The ground-state spin of Fe₈Ni as a centred cube

Sites 1…8 are Fe³⁺ (s = 5/2); site 9 is Ni²⁺ (s = 1). H = Σ J Sᵢ·Sⱼ over 20 bonds (model values, cm⁻¹):
J = 30 on 1–2, 1–4, 1–6, 2–3, 2–7, 3–4, 3–8, 4–5, 5–6, 5–8, 6–7, 7–8
J = 10 on 1–9, 2–9, 3–9, 4–9, 5–9, 6–9, 7–9, 8–9
Without diagonalizing, which total spin from 0 to 21 has the least energy E(S)? M is the total Sᶻ.

Bounds are rounded outwards (lower ones down, upper ones up). Differences and the percentage come from the printed bounds.

Lieb–Mattis fails on the loop 1–2–9–1, with its 3 antiferromagnetic bonds. A best collinear state turns 2, 4, 6, 8 down and frustrates 1–9, 3–9, 5–9, 7–9, for an energy −2450 + 2×100 = −2250 and |M| = 1.

S(A) sums the spins on the sites A, and a ⊗ b → c gives the sizes of two spins and of their sum. In a coupled state Sᵢ acts as gᵢS(A) (projection theorem), with g = 1 at first. Joining A to B adds the energy K times the product S(A)·S(B), where K = Σ J gᵢgⱼ over the bonds between them:
  Align S(1,3,7) to 15/2: g = 1/3.
  Align S(4,6,8) to 15/2: g = 1/3.
  S(4,6,8) with S₅, 15/2 ⊗ 5/2 → 5: product (30 − 63.75 − 8.75)/2 = −21.25, K = 3×30×(1/3) = 30, energy −637.5; g scales by (63.75 − 21.25)/30 = 17/12 and −5/12.
  S₂ with S(4,5,6,8), 5/2 ⊗ 5 → 15/2: product (63.75 − 8.75 − 30)/2 = 12.5, K = 0, energy 0; g scales by (8.75 + 12.5)/63.75 = 1/3 and 2/3.
  S(1,3,7) with S(2,4,5,6,8), 15/2 ⊗ 15/2 → 0: product (0 − 63.75 − 63.75)/2 = −63.75, K = 3×30×(1/3)×(1/3) + 6×30×(17/54)×(1/3) = 260/9, energy −5525/3.
So min E ≤ −637.5 − 5525/3 = −14875/6, with S = 1 carried by S₉. A matrix-product state certifies E(1) ≤ −2515.6. Any sector with a lower bound above that is out.

Split H − (320/3)M into solvable pieces and their symmetry images, whose minima add up to a lower bound. M′ is a piece's own M:
  (5/3) S(1,2,9)² − (80/9)M′ is least at spin 2: (5/3)×6 − (80/9)×2 = −70/9 [12 images]
  (40/3) S(1,3)·S(2,4) − (80/3)M′ is least at 5 ⊗ 5 → 1: (40/3)×(−29) − (80/3)×1 = −1240/3 [6 images]
Bonds in several pieces get their full J: 2×40/3 + 10/3 = 30 on 1–2; 3×10/3 = 10 on 1–9 (and bonds equivalent by symmetry). The pieces' fields total 3×80/3 + 3×80/9 = 320/3 on 1…8; 12×80/9 = 320/3 on 9. Subtract the squares' s(s+1) terms, 390. The sum is −12×70/9 − 6×1240/3 − 390 = −8890/3, so at M = S, E(S) ≥ −8890/3 + (320/3)S. That reaches −2515.6 at S ≈ 4.20, and excludes S ≥ 5.

A moment bound minimizes ⟨H⟩ requiring only ⟨O†O⟩ ≥ 0 for spin polynomials O of a given degree (at degree 3, scalars and vectors on connected sites), and that S² acts as S(S+1) in the moments used. Optimality adds two facts about a sector's lowest state: ⟨[H, Sᵢ·Sⱼ×Sₖ]⟩ = 0, and ⟨[O, [H, O]]⟩ ≥ 0 for O = Σ c Sᵢ·Sⱼ. Certified bounds on E(S) (costs are for S = 1), with a dash where one wasn't run:
S | multiplets | degree 1 (4 moments, <0.1 s) ≥ | degree 2 (38, <0.1 s) ≥ | + optimality (38, 0.1 s) ≥ | + degree 3 (219, 0.7 s) ≥ | trial ≤
0 | 7700 | −3147.6 | −2515.0 | −2514.2 | −2512.8 | −2512.7
1 | 22,266 | −3150.1 | −2517.7 | −2516.8 | −2515.7 | −2515.6
2 | 34,475 | −3123.4 | −2485.0 | −2484.2 | −2482.9 | −2482.7
3 | 43,204 | −3073.8 | −2429.6 | – | – | –
4 | 47,880 | −3001.6 | −2351.5 | – | – | –
The spins not listed are already excluded.

Degree 1 removes none; degree 2 removes S = 0, 2, 3 and 4. E(1) is enclosed to 0.1 cm⁻¹ (0.0040% of 2515.6). So the ground state has S = 1, as the collinear state suggests. The lowest level of another spin lies between −2512.8 + 2515.6 = 2.8 and −2512.7 + 2515.7 = 3 cm⁻¹ higher.

Uncertified mean ⟨Sᶻᵢ⟩ at M = S = 1 in the last relaxation (trial state in brackets): 0.00 (0.00) on {1…8}, 1.00 (1.00) on {9}.